Be³⁺ in a spherical cavity with a harmonic potential and a Robin wall: local-energy bounds

In atomic units, H = −½∇² − 4/r + 8r² acts in the 3D continuum region r < 0.5, with ∂ψ/∂r = ½ψ at r = 0.5. Bound E, the lowest level with ℓ = 1, from both sides. Levels are counted within that sector.

Bounds are rounded outwards (lower ones down, upper ones up). Gaps come from the printed numbers.

Put r = ½x and write the radial function as r f(x). On 0 < x < 1,
  Hf = [−2x f″ − 8f′ − (8 − 2x³)f]/x.
The boundary condition is f′(1) = −(3/4)f(1). If f > 0 inside, E lies between the extremes of the local energy e = Hf/f (Barta). For e to stay finite, f needs f′(0) = −f(0) (the cusp).

For f = a₀ + a₁x + a₂x² that means a₀ + a₁ = 0 and 3a₀ + 7a₁ + 11a₂ = 0, so f = 11 − 11x + 4x². Then e = (8 − 32x + 22x² − 22x³ + 8x⁴)/(11 − 11x + 4x²), which is least at x = 1 and greatest at x = 0, so −4 ≤ E ≤ 8/11.

Degree 3 allows:
  f = 10 − 10x + 5x² − x³,
  f′ = −10 + 10x − 3x²,
  f″ = 10 − 6x,
  x·Hf = −20x − 4x² + 28x³ − 20x⁴ + 10x⁵ − 2x⁶,
  e = (−20 − 4x + 28x² − 20x³ + 10x⁴ − 2x⁵)/(10 − 10x + 5x² − x³).
Expand both polynomials in x^j(1 − x)^(5 − j):
j | numerator | denominator | ratio
0 | −20 | 10 | −2.000
1 | −104 | 40 | −2.600
2 | −188 | 65 | −2.892
3 | −160 | 54 | −2.963
4 | −62 | 23 | −2.696
5 | −8 | 4 | −2.000
The denominators are positive, so f has no other zero and e is a weighted mean of the ratios. Rows 3 and 0 prove −2.963 ≤ E ≤ −2.000.

Degree 7 does better:
  f = 4020 − 4020x + 2105x² − 743x³ + 338x⁴ − 146x⁵ + 43x⁶ − 5x⁷,
  f′ = −4020 + 4210x − 2229x² + 1352x³ − 730x⁴ + 258x⁵ − 35x⁶,
  f″ = 4210 − 4458x + 4056x² − 2920x³ + 1290x⁴ − 210x⁵,
  x·Hf = −9940x + 9908x² − 4944x³ + 936x⁴ + 734x⁵ − 1130x⁶ + 716x⁷ − 292x⁸ + 86x⁹ − 10x¹⁰,
  e = (−9940 + 9908x − 4944x² + 936x³ + 734x⁴ − 1130x⁵ + 716x⁶ − 292x⁷ + 86x⁸ − 10x⁹)/(4020 − 4020x + 2105x² − 743x³ + 338x⁴ − 146x⁵ + 43x⁶ − 5x⁷).
Expand both polynomials in x^j(1 − x)^(9 − j):
j | numerator | denominator | ratio
0 | −9940 | 4020 | −2.47264
1 | −79552 | 32160 | −2.47363
2 | −283520 | 114665 | −2.47259
3 | −591208 | 239112 | −2.47251
4 | −795066 | 321485 | −2.47310
5 | −715340 | 289194 | −2.47356
6 | −430896 | 174214 | −2.47337
7 | −167784 | 67848 | −2.47294
8 | −38388 | 15522 | −2.47313
9 | −3936 | 1592 | −2.47236
Rows 1 and 9, rounded outwards, prove −2.47364 ≤ E ≤ −2.47236. Subdivision sharpens that to −2.47321 ≤ E ≤ −2.47236, with e least near x = 0.65.

The next level in the sector is Δ ≈ 55.4 higher. Polynomials fitted to flatten e about a numerical solution's energy, checked exactly, give:
degree | lower | upper | gap/Δ | seconds
4 | −2.54 | −2.40 | 0.0025 | 0.007
6 | −2.4736 | −2.4722 | 2.5e-5 | 0.01
8 | −2.4729294 | −2.4729218 | 1.4e-7 | 0.01

At E ≈ −2.473 the eigenfunction's series begins 1 − x + 0.524x² − 0.185x³ + 0.0853x⁴ − 0.0392x⁵, and f/4020 begins 1 − x + 0.524x² − 0.185x³ + 0.0841x⁴ − 0.0363x⁵. The printed f of degree 7 has ⟨r⟩ ≈ 0.3964, against 0.3964 for the eigenfunction (both uncertified). Its bounds are 1.5e-5 Δ apart, while its mean energy agrees with E to 1e-8 Δ.

Local-energy bounds on the lowest level at four values of ℓ:
ℓ | lower | upper
0 | −13.386 | −13.385
1 | −2.473 | −2.472
2 | 11.634 | 11.635
3 | 30.173 | 30.174
So E lies above the lowest level of ℓ = 0, and below every level of ℓ = 2 and 3.